Moment hierarchy for the mixed-field Ising antiferromagnet on the kagome lattice with fully connected hexagons, J = (1, 1, 1), g = 2.5, h = 5

Spins 1/2 with Pauli matrices X, Y, Z sit on the infinite kagome lattice with fully connected hexagons. Its 2D cell has three sites (A1 to A3), and A2(0,−1) is A2 shifted by (0,−1) cells. Each cell's 15 bonds form three symmetry classes:
class 1, J₁ = 1: A1–A2, A1–A2(0,−1), A1–A3, A1–A3(1,−1), A2–A3, A2–A3(1,0) (making a connected net)
class 2, J₂ = 1: A1–A2(−1,0), A1–A2(1,−1), A1–A3(1,0), A1–A3(0,−1), A2–A3(0,1), A2–A3(1,−1) (second neighbours, making separate nets)
class 3, J₃ = 1: A1–A1(1,0), A2–A2(1,−1), A3–A3(0,1) (diameters of the hexagons, making chains)
H = Σ J ZᵢZⱼ − h Σ Xᵢ − g Σ Zᵢ counts each bond once, with g = 2.5 and h = 5. Bound the ground-state energy per site, e.

Bounds and proved ranges are rounded outwards (lower ends down, upper ends up). Gaps and percentages come from the printed numbers.

Let z₁, z₂, z₃ be the means of ⟨ZZ⟩ over each class, x that of ⟨X⟩ over the sites and m that of ⟨Z⟩ over the sites. Then e = 2z₁ + 2z₂ + z₃ − 5x − 2.5 m. Squares give a first bound. Products are symmetrized, so that anticommuting strings cancel, and a string outside H is bounded by ±1.
Call A1 site 0 and A2, A3, A2(0,−1), A3(1,−1), A2(−1,0), A3(1,0), A3(0,−1), A2(1,−1), A1(1,0), A1(−1,0) sites 1 to 10, with T₁ = Z₀Z₁+Z₀Z₂+Z₀Z₃+Z₀Z₄, T₂ = Z₀Z₅+Z₀Z₆+Z₀Z₇+Z₀Z₈, T₃ = Z₀Z₉+Z₀Z₁₀, T₄ = X₀ and T₅ = Z₀. For V = −1.16 − 0.08 T₁ − 0.09 T₂ − 0.09 T₃ + T₄ + 0.29 T₅,
  0 ≤ V² = 1.3456 + 0.1856 T₁ + 0.2088 T₂ + 0.2088 T₃ − 2.32 T₄ − 0.6728 T₅ + 0.0064 T₁² + 0.0144 T₁T₂ + 0.0144 T₁T₃ − 0.16 T₁T₄ − 0.0464 T₁T₅ + 0.0081 T₂² + 0.0162 T₂T₃ − 0.18 T₂T₄ − 0.0522 T₂T₅ + 0.0081 T₃² − 0.18 T₃T₄ − 0.0522 T₃T₅ + T₄² + 0.58 T₄T₅ + 0.0841 T₅².
On average T₁ = 4z₁, T₂ = 4z₂, T₃ = 2z₃, T₄ = x, T₅ = m, T₁² ≤ 8 + 4z₁ + 4z₂, T₁T₂ ≤ 8 + 4z₁ + 4z₃, T₁T₃ ≤ 4 + 4z₂, T₁T₄ = 0, T₁T₅ = 4m, T₂² ≤ 12 + 4z₂, T₂T₃ ≤ 4 + 4z₁, T₂T₄ = 0, T₂T₅ = 4m, T₃² ≤ 4, T₃T₄ = 0, T₃T₅ = 2m, T₄² = 1, T₄T₅ = 0 and T₅² = 1, so 0.8904 z₁ + 0.9508 z₂ + 0.4752 z₃ − 2.32 x − 1.1716 m ≥ −2.8481.
Multiplying by 2.134 gives e ≥ −6.07785 + R, with the remainder R = 0.09989 z₁ − 0.02901 z₂ − 0.01408 z₃ − 0.04912 x + 0.0002 m (rounded away from zero). Since z₁ ≥ −1, z₂ ≤ 1, z₃ ≤ 1, x ≤ 1 and m ≥ −1, R ≥ −0.1923. So e ≥ −6.2702.

Any state bounds e from above. These repeat a unit along the given cell vectors, perhaps with commuting or disjoint gates on top, so that interval arithmetic can evaluate them on the infinite lattice.
optimized unit | repeated by | e ≤
three unentangled spins | (1,0) (0,1) | −5.2078
three spins with 15 commuting gates exp(−iθSᶻSᶻ), one a bond, in local axes | (1,0) (0,1) | −5.3709
one 15-site cluster | (2,−3) (1,1) | −5.3162
one 15-site cluster joined by three 4-site and one 3-site gate | (2,−3) (1,1) | −5.3552

The matrix ⟨P†Q⟩ over any list of operators is positive semidefinite in every state. A ground state averaged over symmetries keeps its energy, so entries can be equated under translations and 12 point operations, and many vanish or coincide by spin symmetries and time reversal. Optimizing over the remaining entries, or moments, is a semidefinite program, whose dual certificate is verified in interval arithmetic. The list is centred on A1, with 1 included, and reach is the sum of an operator's sites' distances from the centre, in bonds. For example, with A1, A2, A2(−1,0), A1(1,0) as sites 0 to 3, the matrix's real part includes
P \ Q | Z₀ | Z₁ | Z₂ | Z₃ | iY₀
Z₀ | 1 | z₁ | z₂ | z₃ | x
Z₁ | z₁ | 1 | ⟨Z₁Z₂⟩ | z₂ | 0
Z₂ | z₂ | ⟨Z₁Z₂⟩ | 1 | ⟨Z₂Z₃⟩ | 0
Z₃ | z₃ | z₂ | ⟨Z₂Z₃⟩ | 1 | 0
iY₀ | x | 0 | 0 | 0 | 1

rung | operators added (how many) | moments | e ≥ | relative gap to −5.3709 | uncertified z₁, z₂, z₃, x, m | seconds
1 | X, Y, Z to reach 1 (33); H's own bond strings to reach 1 (10) | 71 | −5.3866 | 0.29% | −0.03, −0.04, −0.04, 0.96, 0.16 | <0.1
2 | X, Y, Z to reach 2 (123); H's own bond strings to reach 2 (32) | 373 | −5.3809 | 0.19% | −0.03, −0.04, −0.04, 0.96, 0.16 | 0.2
3 | other Pauli strings on bonds to reach 1 (80) | 1150 | −5.3781 | 0.13% | −0.03, −0.04, −0.04, 0.96, 0.16 | 1
4 | X, Y, Z to reach 3 (267); H's own bond strings to reach 4 (158) | 3583 | −5.3779 | 0.13% | −0.03, −0.04, −0.04, 0.96, 0.16 | 25

Starting from rung 3's −5.3781, each group of operators is either dropped or extended by one shell, and the extensions' gains were used to choose rung 4:
operators | e ≥ if dropped | next reach (how many) | moments | e ≥ if extended
X, Y, Z | −5.3923 | 3 (267) | 2260 | −5.3780
H's own bond strings | −5.3781 | 3 (78) | 1670 | −5.3780
other Pauli strings on bonds | −5.3809 | not run | – | –
Dropping X, Y, Z costs most, 0.0142 or 197% of that rung's gap.

Rung 4 raises the −6.2702 worked out above to −5.3779, with a separate certificate that isn't printed. So −5.3779 ≤ e ≤ −5.3709, which is 0.1631 to 0.1701 below the unentangled state's −5.2078. Minimizing and maximizing a mean under rung 3 and e ≤ −5.3709 bounds it too.
symmetry-averaged mean | rung 4, uncertified | best trial state | proved range
z₁ | −0.031 | −0.026 | −0.057 to −0.005
z₂ | −0.037 | −0.033 | −0.064 to −0.010
z₃ | −0.037 | −0.033 | not run
x | 0.962 | 0.965 | not run
m | 0.158 | 0.158 | 0.128 to 0.188
ZZ on A1–A1(0,1) (2 steps) | 0.040 | not run | 0.012 to 0.068
ZZ on A1–A2(1,0) (2 steps) | 0.034 | not run | 0.012 to 0.057
ZZ on A1–A1(1,−2) (3 steps) | 0.022 | not run | −0.041 to 0.085
ZZ on A1–A1(0,2) (3 steps) | 0.024 | not run | not run
ZZ on A1–A1(1,−3) (4 steps) | 0.025 | not run | not run

At other values of g, rung 3 and a state with commuting gates, its repeating unit and angles chosen afresh for each row, give these bounds, beside some of the rung's uncertified means:
g | e ≥ | e ≤ | relative gap | m | ZZ on A1–A1(0,1)
1 | −5.2120 | −5.2049 | 0.14% | 0.06 | 0.02
1.5 | −5.2516 | −5.2445 | 0.14% | 0.10 | 0.02
2 | −5.3070 | −5.2998 | 0.14% | 0.13 | 0.03
3 | −5.4650 | −5.4577 | 0.13% | 0.19 | 0.05
3.5 | −5.5675 | −5.5602 | 0.13% | 0.22 | 0.06
4.5 | −5.8191 | −5.8119 | 0.12% | 0.28 | 0.09